Bounding H² instead of H: eight Majorana fermions with five couplings

The γᵢ are Hermitian, with γᵢγⱼ + γⱼγᵢ = 2δᵢⱼ, and act on 16 states, of both fermion parities. A string is a Hermitian product such as iγ₁γ₂, and squares to 1. Enclose the lowest eigenvalue E₀ of
  (a) H = −γ₁γ₂γ₃γ₅ − γ₁γ₂γ₆γ₈ + γ₁γ₄γ₅γ₇ + γ₁γ₅γ₆γ₇ + γ₅γ₆γ₇γ₈
  (b) H = −γ₁γ₂γ₃γ₅ − 2γ₁γ₂γ₆γ₈ + 2γ₁γ₄γ₅γ₇ + 4γ₁γ₅γ₆γ₇ + γ₅γ₆γ₇γ₈
  (c) H = 2γ₁γ₂γ₃γ₅ − γ₁γ₂γ₆γ₈ + 2γ₁γ₄γ₅γ₇ − 2γ₁γ₅γ₆γ₇ + γ₅γ₆γ₇γ₈

Bounds, including intermediate ones, are rounded outwards (lower ones down, upper ones up). Percentages come from the rounded numbers as printed.

(a) A sum Σ aP of mutually anticommuting strings squares to Σ a², so it is at least −√(Σ a²). Splitting the terms into such groups,
  γ₁γ₄γ₅γ₇ − γ₁γ₂γ₆γ₈ ≥ −√(1 + 1) = −√2
  γ₁γ₅γ₆γ₇ + γ₅γ₆γ₇γ₈ ≥ −√(1 + 1) = −√2
  −γ₁γ₂γ₃γ₅ ≥ −1
and E₀ ≥ −1 − 2√2 ≥ −3.8285.

In H², only commuting pairs leave cross terms:
  2(−γ₁γ₂γ₃γ₅)(−γ₁γ₂γ₆γ₈) = −2γ₃γ₅γ₆γ₈
  2(−γ₁γ₂γ₃γ₅)(γ₁γ₄γ₅γ₇) = −2γ₂γ₃γ₄γ₇
  2(−γ₁γ₂γ₃γ₅)(γ₁γ₅γ₆γ₇) = 2γ₂γ₃γ₆γ₇
  2(−γ₁γ₂γ₆γ₈)(γ₁γ₅γ₆γ₇) = 2γ₂γ₅γ₇γ₈
  2(−γ₁γ₂γ₆γ₈)(γ₅γ₆γ₇γ₈) = −2γ₁γ₂γ₅γ₇
  2(γ₁γ₄γ₅γ₇)(γ₅γ₆γ₇γ₈) = 2γ₁γ₄γ₆γ₈
So H² = 5 − 2γ₃γ₅γ₆γ₈ − 2γ₂γ₃γ₄γ₇ + 2γ₂γ₃γ₆γ₇ + 2γ₂γ₅γ₇γ₈ − 2γ₁γ₂γ₅γ₇ + 2γ₁γ₄γ₆γ₈.

Grouping again,
  −2γ₂γ₃γ₄γ₇ + 2γ₂γ₃γ₆γ₇ ≤ √(4 + 4) = 2√2
  −2γ₁γ₂γ₅γ₇ + 2γ₁γ₄γ₆γ₈ + 2γ₂γ₅γ₇γ₈ ≤ √(4 + 4 + 4) = 2√3
  −2γ₃γ₅γ₆γ₈ ≤ 2
Thus H² ≤ 7 + 2√2 + 2√3 and E₀ ≥ −3.6459.

Squaring once more helps. B = H² − 5 has B² = 24 + 8γ₂γ₅γ₇γ₈ + 8γ₂γ₃γ₆γ₇ − 8γ₃γ₄γ₅γ₈ − 8γ₃γ₅γ₆γ₈ + 8γ₁γ₃γ₅γ₆, where
  8γ₁γ₃γ₅γ₆ − 8γ₃γ₅γ₆γ₈ ≤ √(64 + 64) = 8√2
  8γ₂γ₃γ₆γ₇ − 8γ₃γ₄γ₅γ₈ ≤ √(64 + 64) = 8√2
  8γ₂γ₅γ₇γ₈ ≤ 8
so B ≤ 7.3911 and E₀ ≥ −3.5201.

For an upper bound, start from the uniform mixture with γ₁γ₂γ₃γ₅ = γ₁γ₂γ₆γ₈ = 1, γ₁γ₅γ₆γ₇ = −1. With c = cos θ and s = sin θ, U = exp(iθG/2) has U†PU = cP + i·sPG if P anticommutes with G. Apply U in turn for
  G = iγ₁γ₈, c₁ = 15/17, s₁ = −8/17
  G = iγ₂γ₄γ₅γ₆γ₇γ₈, c₂ = 15/17, s₂ = −8/17
Only products of the fixed strings have nonzero means in the starting state, so ⟨γ₁γ₂γ₃γ₅⟩ = c₁ = 15/17, ⟨γ₁γ₂γ₆γ₈⟩ = c₂ = 15/17, ⟨γ₁γ₄γ₅γ₇⟩ = s₂ = −8/17, ⟨γ₁γ₅γ₆γ₇⟩ = −c₁c₂ = −225/289, ⟨γ₅γ₆γ₇γ₈⟩ = s₁ = −8/17. This gives ⟨H⟩ = −15/17 − 15/17 − 8/17 − 225/289 − 8/17 = −1007/289 ≤ −3.4844.

Hence −3.5201 ≤ E₀ ≤ −3.4844, a gap of 1.0% of the trial energy's depth below the spectrum's mean (at 0). Numerically (uncertified) E₀ ≈ −3.4940, so the lower bound has 73% of the slack.

(b) Grouping the terms,
  −γ₁γ₂γ₃γ₅ + γ₅γ₆γ₇γ₈ ≥ −√(1 + 1) = −√2
  2γ₁γ₄γ₅γ₇ + 4γ₁γ₅γ₆γ₇ ≥ −√(4 + 16) = −2√5
  −2γ₁γ₂γ₆γ₈ ≥ −2
and E₀ ≥ −2 − √2 − 2√5 ≥ −7.8864.

The cross terms are
  2(−γ₁γ₂γ₃γ₅)(−2γ₁γ₂γ₆γ₈) = −4γ₃γ₅γ₆γ₈
  2(−γ₁γ₂γ₃γ₅)(2γ₁γ₄γ₅γ₇) = −4γ₂γ₃γ₄γ₇
  2(−γ₁γ₂γ₃γ₅)(4γ₁γ₅γ₆γ₇) = 8γ₂γ₃γ₆γ₇
  2(−2γ₁γ₂γ₆γ₈)(4γ₁γ₅γ₆γ₇) = 16γ₂γ₅γ₇γ₈
  2(−2γ₁γ₂γ₆γ₈)(γ₅γ₆γ₇γ₈) = −4γ₁γ₂γ₅γ₇
  2(2γ₁γ₄γ₅γ₇)(γ₅γ₆γ₇γ₈) = 4γ₁γ₄γ₆γ₈
So H² = 26 − 4γ₃γ₅γ₆γ₈ − 4γ₂γ₃γ₄γ₇ + 8γ₂γ₃γ₆γ₇ + 16γ₂γ₅γ₇γ₈ − 4γ₁γ₂γ₅γ₇ + 4γ₁γ₄γ₆γ₈.

Grouping again,
  −4γ₂γ₃γ₄γ₇ + 8γ₂γ₃γ₆γ₇ ≤ √(16 + 64) = 4√5
  −4γ₁γ₂γ₅γ₇ + 4γ₁γ₄γ₆γ₈ + 16γ₂γ₅γ₇γ₈ ≤ √(16 + 16 + 256) = 12√2
  −4γ₃γ₅γ₆γ₈ ≤ 4
Thus H² ≤ 30 + 12√2 + 4√5 and E₀ ≥ −7.4777.

For an upper bound, start from the uniform mixture with γ₁γ₂γ₃γ₅ = γ₁γ₂γ₆γ₈ = 1, γ₁γ₅γ₆γ₇ = −1. Apply U in turn for
  G = iγ₄γ₆, c₁ = 24/25, s₁ = 7/25
  G = iγ₁γ₂γ₃γ₆γ₇γ₈, c₂ = 40/41, s₂ = −9/41
Then ⟨γ₁γ₂γ₃γ₅⟩ = c₂ = 40/41, ⟨γ₁γ₂γ₆γ₈⟩ = c₁ = 24/25, ⟨γ₁γ₄γ₅γ₇⟩ = −s₁ = −7/25, ⟨γ₁γ₅γ₆γ₇⟩ = −c₁c₂ = −192/205, ⟨γ₅γ₆γ₇γ₈⟩ = s₂ = −9/41. This gives ⟨H⟩ = −40/41 − 2·(24/25) + 2·(−7/25) + 4·(−192/205) − 9/41 = −7607/1025 ≤ −7.4214.

Hence −7.4777 ≤ E₀ ≤ −7.4214, a gap of 0.76% of the trial energy's depth below the spectrum's mean (at 0). Numerically E₀ ≈ −7.4382, so the lower bound has 70% of the slack.

(c) Grouping the terms,
  2γ₁γ₂γ₃γ₅ + γ₅γ₆γ₇γ₈ ≥ −√(4 + 1) = −√5
  2γ₁γ₄γ₅γ₇ − 2γ₁γ₅γ₆γ₇ ≥ −√(4 + 4) = −2√2
  −γ₁γ₂γ₆γ₈ ≥ −1
and E₀ ≥ −1 − 2√2 − √5 ≥ −6.0645.

The cross terms are
  2(2γ₁γ₂γ₃γ₅)(−γ₁γ₂γ₆γ₈) = 4γ₃γ₅γ₆γ₈
  2(2γ₁γ₂γ₃γ₅)(2γ₁γ₄γ₅γ₇) = 8γ₂γ₃γ₄γ₇
  2(2γ₁γ₂γ₃γ₅)(−2γ₁γ₅γ₆γ₇) = 8γ₂γ₃γ₆γ₇
  2(−γ₁γ₂γ₆γ₈)(−2γ₁γ₅γ₆γ₇) = −4γ₂γ₅γ₇γ₈
  2(−γ₁γ₂γ₆γ₈)(γ₅γ₆γ₇γ₈) = −2γ₁γ₂γ₅γ₇
  2(2γ₁γ₄γ₅γ₇)(γ₅γ₆γ₇γ₈) = 4γ₁γ₄γ₆γ₈
So H² = 14 + 4γ₃γ₅γ₆γ₈ + 8γ₂γ₃γ₄γ₇ + 8γ₂γ₃γ₆γ₇ − 4γ₂γ₅γ₇γ₈ − 2γ₁γ₂γ₅γ₇ + 4γ₁γ₄γ₆γ₈.

Grouping again,
  8γ₂γ₃γ₄γ₇ + 8γ₂γ₃γ₆γ₇ + 4γ₁γ₄γ₆γ₈ ≤ √(64 + 64 + 16) = 12
  −2γ₁γ₂γ₅γ₇ + 4γ₃γ₅γ₆γ₈ ≤ √(4 + 16) = 2√5
  −4γ₂γ₅γ₇γ₈ ≤ 4
Thus H² ≤ 30 + 2√5 and E₀ ≥ −5.8713.

Squaring once more helps. B = H² − 14 has B² = 180 − 64γ₂γ₅γ₇γ₈ + 32γ₂γ₃γ₆γ₇ − 64γ₃γ₄γ₅γ₈ + 64γ₃γ₅γ₆γ₈ + 32γ₁γ₃γ₅γ₆, where
  32γ₁γ₃γ₅γ₆ − 64γ₂γ₅γ₇γ₈ ≤ √(1024 + 4096) = 32√5
  −64γ₃γ₄γ₅γ₈ + 64γ₃γ₅γ₆γ₈ ≤ √(4096 + 4096) = 64√2
  32γ₂γ₃γ₆γ₇ ≤ 32
so B ≤ 19.3408 and E₀ ≥ −5.7742.

For an upper bound, start from the uniform mixture with γ₁γ₂γ₃γ₅ = −1, γ₁γ₅γ₆γ₇ = γ₁γ₂γ₆γ₈ = 1. Apply U in turn for
  G = iγ₄γ₆, c₁ = 4/5, s₁ = −3/5
  G = iγ₁γ₂γ₃γ₆γ₇γ₈, c₂ = 24/25, s₂ = 7/25
Then ⟨γ₁γ₂γ₃γ₅⟩ = −c₂ = −24/25, ⟨γ₁γ₂γ₆γ₈⟩ = c₁ = 4/5, ⟨γ₁γ₄γ₅γ₇⟩ = s₁ = −3/5, ⟨γ₁γ₅γ₆γ₇⟩ = c₁c₂ = 96/125, ⟨γ₅γ₆γ₇γ₈⟩ = −s₂ = −7/25. This gives ⟨H⟩ = 2·(−24/25) − 4/5 + 2·(−3/5) − 2·(96/125) − 7/25 = −5.736.

Hence −5.7742 ≤ E₀ ≤ −5.736, a gap of 0.67% of the trial energy's depth below the spectrum's mean (at 0). Numerically E₀ ≈ −5.7515, so the lower bound has 59% of the slack.